BH₃⁷⁺ as a puckered square: a lower bound from the local energy, built term by term

An electron moves around these fixed nuclei, with positions (x, y, z) in bohr:
  1: charge 5 at (0.016, 0, 0.005)
  2: charge 1 at (−0.504, 0.52, −0.335)
  3: charge 1 at (−0.504, −0.52, −0.335)
  4: charge 1 at (−1.024, 0, 0.005)
E is the ground-state energy. In atomic units, without the constant repulsion between the nuclei, H = −∇²/2 + V, where V is the sum over the nuclei of −(charge)/(distance from the nucleus). Write Δ for ∇².
A variational calculation with many Gaussians gives E ≈ −15.965 (computed). The task is to prove a lower bound without a basis set.

Terms that are alike share a coefficient, and are written as sums:
  Σ is over all the nuclei
  Σ_A is over nucleus 1
  Σ_B is over nuclei 2 and 3
  Σ_C is over nucleus 4
  Σ_K is over the pairs (1, 2) and (1, 3), 0.81 apart
  Σ_L is over the pairs (2, 4) and (3, 4), 0.81 apart
  Σ_M is over the pair (1, 4), 1.0 apart
  Σ_N is over the pair (2, 3), 1.0 apart
Inside a sum, a is the electron's distance from the first nucleus and b from the second. So |∇a| = 1 and Δa = 2/a, and c = ∇a·∇b is the cosine of the angle between the directions to the two nuclei. Also r² = x² + y² + z².

The local energy of φ = exp(−S) is
  W = Hφ/φ = V + ΔS/2 − |∇S|²/2.
For any state ψ, integration by parts gives ⟨ψ|H − W|ψ⟩ = ∫|∇ψ − ψ∇φ/φ|²/2 ≥ 0, so E ≥ inf W (Barta's inequality). Here S must be finite inside the region. It may have cusps, but no kink across a surface, which would add a delta function to W. W is concave in the coefficients of S, so optimizing them is a convex problem with one constraint for each configuration, and only a few constraints are active. Adding a multiple of f to S changes W at the rate Δf/2 − ∇S·∇f. It can raise the best bound by at most its coefficient times the sum of these rates, weighted by the active constraints' Lagrange multipliers. Limits are for ε → 0⁺. Where W diverges, the constraint is that its leading coefficient is not negative, and the rates are those of that coefficient. The rates use the printed coefficients. Multipliers and optimized values are only computed. The multipliers add up to 1, apart from those where W diverges, and negligible ones are left out. “Proved” means that W ≥ the bound was verified for all configurations by interval arithmetic on boxes, with 1/r as a coordinate far away, and with each pole bounded through its coefficient. Proved bounds are rounded down, and the gaps and their percentages come from the bounds and E as printed.

Start with S = α Σ_A(a) + β Σ_B(a) + γ Σ_C(a), a product of orbitals on all the nuclei. W's poles at the nuclei must not be negative, so α ≥ 5, β ≥ 1 and γ ≥ 1. But far away all the ∇a are parallel, so |∇S|² tends to at least 64, and the best bound is only −32. S needs each cusp only near its own nucleus.

Each new term comes from a scan of simple ones, with additive constants sized from the variational calculation. Every candidate in turn is added, with all the coefficients roughly optimized, and one is picked by how close its bound comes to the computed E, with a penalty for a long formula. The other candidates shown are sampled afterwards, favouring those that gain, but leaving out any that beat it or nearly tie. Pairs of the candidates shown are tried too, though some may be skipped. A pair is kept only if it looks clearly better than those tried that include the term picked and have no tiny coefficient. The search also tries dropping a term that it added earlier. These tries are reported only when they are adopted.

Round 1. About 340 candidates are tried for a term δf, including these:
  f = Σ_K(ln(0.2 + (a − b)²)), Δf = Σ_K(4(a − b)/(a(0.2 + (a − b)²)) − 4(a − b)/(b(0.2 + (a − b)²)) + 4(1 − c)/(0.2 + (a − b)²) + 8(a − b)²(c − 1)/(0.2 + (a − b)²)²).
  f = ln(Σ(1/(0.3 + a²))), for which, with m for the sum, ∇m = Σ((−2a/(0.3 + a²)²)∇a), Δm = Σ(8a²/(0.3 + a²)³ − 6/(0.3 + a²)²) and Δf = Δm/m − |∇m|²/m².
  f = ln(10 Σ_A(exp(−2.5a)) + Σ_B(exp(−2.5a)) + Σ_C(exp(−2.5a))).
  f = ln(Σ(1/(0.1 + a²))), for which, with m for the sum, ∇m = Σ((−2a/(0.1 + a²)²)∇a), Δm = Σ(8a²/(0.1 + a²)³ − 6/(0.1 + a²)²) and Δf = Δm/m − |∇m|²/m².
  f = ln(Σ_A(exp(−10a)) + 2 Σ_B(exp(−10a)) + Σ_C(exp(−10a))).
With all the coefficients optimized again:
  f | best δ | bound
  Σ_K(ln(0.2 + (a − b)²)) | −0.27 | −19.80
  ln(Σ(1/(0.3 + a²))) | no gain (meaning under about 1% of what is left to gain)
  ln(10 Σ_A(exp(−2.5a)) + Σ_B(exp(−2.5a)) + Σ_C(exp(−2.5a))) | −1.1 | −16.15
  ln(Σ(1/(0.1 + a²))) | no gain
  ln(Σ_A(exp(−10a)) + 2 Σ_B(exp(−10a)) + Σ_C(exp(−10a))) | −0.097 | −17.84
Keep ln(10 Σ_A(exp(−2.5a)) + Σ_B(exp(−2.5a)) + Σ_C(exp(−2.5a))), so that S = α Σ_A(a) + β Σ_B(a) + γ Σ_C(a) + δ ln(10 Σ_A(exp(−2.5a)) + Σ_B(exp(−2.5a)) + Σ_C(exp(−2.5a))).
With δ = −1.1, γ = 0.02, β = 0.04 and α = 2.37, E ≥ −16.163 is proved, which leaves a gap of 0.20 to the computed E.
At the optimum, the active constraints are:
  (1) (−0.15, 0, −0.32), 0.36 from nucleus 1: multiplier 0.39
  (2) (0.12, 0, 0.07), 0.12 from nucleus 1: multiplier 0.4
  (3) (−0.25, 0, 0.17), 0.31 from nucleus 1: multiplier 0.21

Round 2. About 340 candidates are tried for a term ηf, including these:
  f = Σ_K((a − b)²), Δf = Σ_K(12 − 4a/b − 4b/a − 4c).
  f = ln(Σ(1/(0.1 + a²))).
  f = Σ_K(ln(a + b)), Δf = Σ_K(2/(a(a + b)) + 2/(b(a + b)) − 2(1 + c)/(a + b)²).
  f = Σ_L(1/(a² + b²)), Δf = Σ_L(−12/(a² + b²)² + 8a²/(a² + b²)³ + 8b²/(a² + b²)³ + 16abc/(a² + b²)³).
  f = x/(0.05 + r²), Δf = 8r²x/(0.05 + r²)³ − 10x/(0.05 + r²)².
  f = Σ_N(ln(a² + b²)), Δf = Σ_N(12/(a² + b²) − 4a²/(a² + b²)² − 4b²/(a² + b²)² − 8abc/(a² + b²)²).
With all the coefficients optimized again:
  f | rates at (1), (2), (3) | weighted sum | best η | bound
  Σ_K((a − b)²) | 10, −18, 8.2 | −1.6 | −0.017 | −16.137
  ln(Σ(1/(0.1 + a²))) | 3.3, −7.7, 3.6 | −1.0 | −0.015 | −16.150
  Σ_K(ln(a + b)) | 0.16, −3.8, −3.4 | −2.2 | −0.054 | −16.050
  Σ_L(1/(a² + b²)) | −2.7, 8.3, −6.3 | 0.94 | no gain
  x/(0.05 + r²) | 5.2, −120, 22 | −41 | −0.0023 | −16.109
  Σ_N(ln(a² + b²)) | 9.7, −7.4, 2.0 | 1.2 | 0.021 | −16.140
Keep Σ_K(ln(a + b)), so that S = α Σ_A(a) + β Σ_B(a) + γ Σ_C(a) + δ ln(10 Σ_A(exp(−2.5a)) + Σ_B(exp(−2.5a)) + Σ_C(exp(−2.5a))) + η Σ_K(ln(a + b)).
With η = −0.054, δ = −1.1, γ = 0.032, β = 0.095 and α = 2.474, E ≥ −16.052 is proved, which leaves a gap of 0.087.
At the optimum, the active constraints are:
  (1) (−0.16, 0, −0.29), 0.34 from nucleus 1: multiplier 0.45
  (2) (−0.18, 0.12, 0.4), 0.46 from nucleus 1: multiplier 0.3
  (3) (0.18, 0, 0.08), 0.18 from nucleus 1: multiplier 0.25
  (4) (0.016 + ε, 0, 0.005), on nucleus 1: εW → α − 2.42δ + 2.47η − 5 (to three digits), multiplier 1.6

Round 3. About 330 candidates are tried for a term ζf, including these:
  f = ln(Σ_A(exp(−2.5a)) + 1.5 Σ_B(exp(−2.5a)) + Σ_C(exp(−2.5a))).
  f = ln(2 Σ_A(exp(−5a)) + Σ_B(exp(−5a)) + Σ_C(exp(−5a))).
  f = Σ_K(ab/(a + b)), Δf = Σ_K(2a/(b(a + b)) + 2b/(a(a + b)) + 2c/(a + b) − 2a(2 + c)/(a + b)² − 2b(2 + c)/(a + b)² + 4ab(1 + c)/(a + b)³).
  f = Σ_N(1/(a² + b²)), Δf = Σ_N(−12/(a² + b²)² + 8a²/(a² + b²)³ + 8b²/(a² + b²)³ + 16abc/(a² + b²)³).
  f = Σ_L((a − b)²), Δf = Σ_L(12 − 4a/b − 4b/a − 4c).
  f = Σ_A(ln(0.05 + a²)), Δf = Σ_A(6/(0.05 + a²) − 4a²/(0.05 + a²)²).
  f = Σ_K(ab/(1 + a + b)), Δf = Σ_K(2a/(b(1 + a + b)) + 2b/(a(1 + a + b)) + 2c/(1 + a + b) − 2a(2 + c)/(1 + a + b)² − 2b(2 + c)/(1 + a + b)² + 4ab(1 + c)/(1 + a + b)³).
With all the coefficients optimized again:
  f | rates at (1), (2), (3), (4) | weighted sum | best ζ | bound
  ln(Σ_A(exp(−2.5a)) + 1.5 Σ_B(exp(−2.5a)) + Σ_C(exp(−2.5a))) | −0.30, 6.1, 2.7, −1.7 | −0.35 | −0.043 | −16.040
  ln(2 Σ_A(exp(−5a)) + Σ_B(exp(−5a)) + Σ_C(exp(−5a))) | 9.7, 15, −1.1, −4.9 | 0.75 | 0.043 | −16.018
  Σ_K(ab/(a + b)) | −2.1, −3.5, −0.61, 2.0 | 1.1 | 0.021 | −16.041
  Σ_N(1/(a² + b²)) | −12, 3.2, 4.9, 0 | −3.2 | −0.0034 | −16.046
  Σ_L((a − b)²) | 0.55, 1.1, 0.28, 0 | 0.65 | 0.0087 | −16.048
  Σ_A(ln(0.05 + a²)) | −9.7, −13, 4.0, 0 | −7.3 | −0.0021 | −16.040
  Σ_K(ab/(1 + a + b)) | −0.79, −2.4, −0.048, 0.90 | 0.35 | 0.081 | −16.035
Keep ln(2 Σ_A(exp(−5a)) + Σ_B(exp(−5a)) + Σ_C(exp(−5a))), so that S = α Σ_A(a) + β Σ_B(a) + γ Σ_C(a) + δ ln(10 Σ_A(exp(−2.5a)) + Σ_B(exp(−2.5a)) + Σ_C(exp(−2.5a))) + η Σ_K(ln(a + b)) + ζ ln(2 Σ_A(exp(−5a)) + Σ_B(exp(−5a)) + Σ_C(exp(−5a))).
With ζ = 0.04, η = −0.054, δ = −1.23, γ = 0.029, β = 0.0884 and α = 2.355, E ≥ −16.019 is proved, which leaves a gap of 0.054.
At the optimum, the active constraints are:
  (1) (−0.1, 0, −0.25), 0.28 from nucleus 1: multiplier 0.39
  (2) (−0.1, 0, 0.38), 0.39 from nucleus 1: multiplier 0.36
  (3) (0.17, 0, 0.07), 0.17 from nucleus 1: multiplier 0.2
  (4) (−0.3, 0.32, −0.25), 0.30 from nucleus 2: multiplier 0.05
  (5) (0.016 + ε, 0, 0.005), on nucleus 1: εW → α − 2.42δ + 2.47η − 4.9ζ − 5 (to three digits), multiplier 1.3

Round 4. About 330 candidates are tried for a term κf, including these:
  f = ln(Σ_A(exp(−6a)) + 0.03 Σ_B(exp(−6a)) + Σ_C(exp(−6a))).
  f = (x³ − 3xy²)/(0.05 + r²)², Δf = −36x³/(0.05 + r²)³ + 108xy²/(0.05 + r²)³ + 24r²x³/(0.05 + r²)⁴ − 72r²xy²/(0.05 + r²)⁴.
  f = Σ_M(1/(a + b)), Δf = Σ_M(−2/(a(a + b)²) − 2/(b(a + b)²) + 4(1 + c)/(a + b)³).
  f = Σ_B(1/(0.05 + a²)), Δf = Σ_B(8a²/(0.05 + a²)³ − 6/(0.05 + a²)²).
  f = Σ_M(ln(a + b)), Δf = Σ_M(2/(a(a + b)) + 2/(b(a + b)) − 2(1 + c)/(a + b)²).
With all the coefficients optimized again:
  f | rates at (1), (2), (3), (4), (5) | weighted sum | best κ | bound
  ln(Σ_A(exp(−6a)) + 0.03 Σ_B(exp(−6a)) + Σ_C(exp(−6a))) | 7.7, 16, −4.6, 15, −6.0 | 0.79 | 0.012 | −16.013
  (x³ − 3xy²)/(0.05 + r²)² | 6.7, 1.0, −140, −17, 0 | −26 | −0.000035 | −16.017
  Σ_M(1/(a + b)) | 0.63, 2.0, 3.3, 1.2, −0.92 | 0.49 | 0.022 | −16.011
  Σ_B(1/(0.05 + a²)) | −13, 14, 20, −150, 0 | −3.5 | −0.00036 | −16.017
  Σ_M(ln(a + b)) | −0.23, −2.2, −3.5, −1.1, 0.96 | −0.39 | −0.039 | −16.008
Keep Σ_M(ln(a + b)), so that S = α Σ_A(a) + β Σ_B(a) + γ Σ_C(a) + δ ln(10 Σ_A(exp(−2.5a)) + Σ_B(exp(−2.5a)) + Σ_C(exp(−2.5a))) + η Σ_K(ln(a + b)) + ζ ln(2 Σ_A(exp(−5a)) + Σ_B(exp(−5a)) + Σ_C(exp(−5a))) + κ Σ_M(ln(a + b)).
With κ = −0.04, ζ = 0.047, η = −0.045, δ = −1.29, γ = 0.057, β = 0.0787 and α = 2.261, E ≥ −16.011 is proved, which leaves a gap of 0.046.
At the optimum, the active constraints are:
  (1) (0.22, 0, 0.09), 0.22 from nucleus 1: multiplier 0.44
  (2) (−0.18, 0, −0.14), 0.24 from nucleus 1: multiplier 0.36
  (3) (−0.11, 0, 0.33), 0.35 from nucleus 1: multiplier 0.15
  (4) (−0.3, 0.31, −0.29), 0.30 from nucleus 2: multiplier 0.05
  (5) (0.016 + ε, 0, 0.005), on nucleus 1: εW → α − 2.42δ + 2.47η − 4.9ζ + 0.962κ − 5 (to three digits), multiplier 0.99

Round 5. About 330 candidates are tried for a term νf, including these:
  f = y²/(0.05 + r²)², Δf = 2/(0.05 + r²)² − 28y²/(0.05 + r²)³ + 24r²y²/(0.05 + r²)⁴.
  f = ln(0.02 + r²), Δf = 6/(0.02 + r²) − 4r²/(0.02 + r²)².
  f = Σ_A(1/(0.05 + a²)), Δf = Σ_A(8a²/(0.05 + a²)³ − 6/(0.05 + a²)²).
  f = Σ_L(1/(0.05 + ab)), Δf = Σ_L(−2a/(b(0.05 + ab)²) − 2b/(a(0.05 + ab)²) − 2c/(0.05 + ab)² + 2a²/(0.05 + ab)³ + 2b²/(0.05 + ab)³ + 4abc/(0.05 + ab)³).
  f = y²/(0.2 + r²)², Δf = 2/(0.2 + r²)² − 28y²/(0.2 + r²)³ + 24r²y²/(0.2 + r²)⁴.
With all the coefficients optimized again:
  f | rates at (1), (2), (3), (4), (5) | weighted sum | best ν | bound
  y²/(0.05 + r²)² | 88, 96, 34, 8.9, 0 | 79 | 0.000056 | −16.006
  ln(0.02 + r²) | −13, −8.0, −16, −12, 0 | −12 | −0.0012 | −15.997
  Σ_A(1/(0.05 + a²)) | 130, 120, 110, 45, 0 | 120 | 0.000093 | −16.000
  Σ_L(1/(0.05 + ab)) | 13, −23, 7.1, −38, 0 | −3.4 | no gain
  y²/(0.2 + r²)² | 15, 16, 9.7, −1.1, 0 | 14 | 0.00024 | −16.005
Keep ln(0.02 + r²), so that S = α Σ_A(a) + β Σ_B(a) + γ Σ_C(a) + δ ln(10 Σ_A(exp(−2.5a)) + Σ_B(exp(−2.5a)) + Σ_C(exp(−2.5a))) + η Σ_K(ln(a + b)) + ζ ln(2 Σ_A(exp(−5a)) + Σ_B(exp(−5a)) + Σ_C(exp(−5a))) + κ Σ_M(ln(a + b)) + ν ln(0.02 + r²).
With ν = −0.0012, κ = −0.04, ζ = 0.04, η = −0.047, δ = −1.22, γ = 0.058, β = 0.0836 and α = 2.402, E ≥ −15.999 is proved, which leaves a gap of 0.034.
At the optimum, the active constraints are:
  (1) (0.23, 0, 0.1), 0.23 from nucleus 1: multiplier 0.24
  (2) (−0.2, 0, −0.13), 0.25 from nucleus 1: multiplier 0.23
  (3) (−0.12, 0, 0.39), 0.41 from nucleus 1: multiplier 0.19
  (4) (−0.0443, 0, −0.0283), 0.069 from nucleus 1: multiplier 0.14
  (5) (0.04, 0, −0.45), 0.46 from nucleus 1: multiplier 0.14
  (6) (−0.3, 0.29, −0.31), 0.31 from nucleus 2: multiplier 0.06

Round 6. About 320 candidates are tried for a term τf, including these:
  f = ln(Σ_A(exp(−4a)) + 0.03 Σ_B(exp(−4a)) + Σ_C(exp(−4a))).
  f = Σ_K(ln(a² + b²)), Δf = Σ_K(12/(a² + b²) − 4a²/(a² + b²)² − 4b²/(a² + b²)² − 8abc/(a² + b²)²).
  f = y²/(0.2 + r²)².
Two more from the sample are left out, because their weighted sums of rates are unreliable.
With all the coefficients optimized again:
  f | rates at (1), (2), (3), (4), (5), (6) | weighted sum | best τ | bound
  ln(Σ_A(exp(−4a)) + 0.03 Σ_B(exp(−4a)) + Σ_C(exp(−4a))) | 4.11, 3.26, 10.7, −37.4, 11.3, 8.72 | 0.64 | 0.022 | −15.991
  Σ_K(ln(a² + b²)) | −15, 25, −12, 31, −6.6, 3.8 | 3.5 | no gain
  y²/(0.2 + r²)² | 14, 15, 7.4, 24, 6.1, −0.31 | 12 | 0.00034 | −15.994
Keep ln(Σ_A(exp(−4a)) + 0.03 Σ_B(exp(−4a)) + Σ_C(exp(−4a))), so that S = α Σ_A(a) + β Σ_B(a) + γ Σ_C(a) + δ ln(10 Σ_A(exp(−2.5a)) + Σ_B(exp(−2.5a)) + Σ_C(exp(−2.5a))) + η Σ_K(ln(a + b)) + ζ ln(2 Σ_A(exp(−5a)) + Σ_B(exp(−5a)) + Σ_C(exp(−5a))) + κ Σ_M(ln(a + b)) + ν ln(0.02 + r²) + τ ln(Σ_A(exp(−4a)) + 0.03 Σ_B(exp(−4a)) + Σ_C(exp(−4a))).
With τ = 0.021, ν = −0.0013, κ = −0.04, ζ = 0.04, η = −0.046, δ = −1.243, γ = 0.0585, β = 0.0814 and α = 2.428, E ≥ −15.993 is proved, which leaves a gap of 0.028.

In all, S = 2.428 Σ_A(a) + 0.0814 Σ_B(a) + 0.0585 Σ_C(a) − 1.243 ln(10 Σ_A(exp(−2.5a)) + Σ_B(exp(−2.5a)) + Σ_C(exp(−2.5a))) − 0.046 Σ_K(ln(a + b)) + 0.04 ln(2 Σ_A(exp(−5a)) + Σ_B(exp(−5a)) + Σ_C(exp(−5a))) − 0.04 Σ_M(ln(a + b)) − 0.0013 ln(0.02 + r²) + 0.021 ln(Σ_A(exp(−4a)) + 0.03 Σ_B(exp(−4a)) + Σ_C(exp(−4a)))
gives E ≥ −15.993. The gap is 0.18% of the binding energy, −E.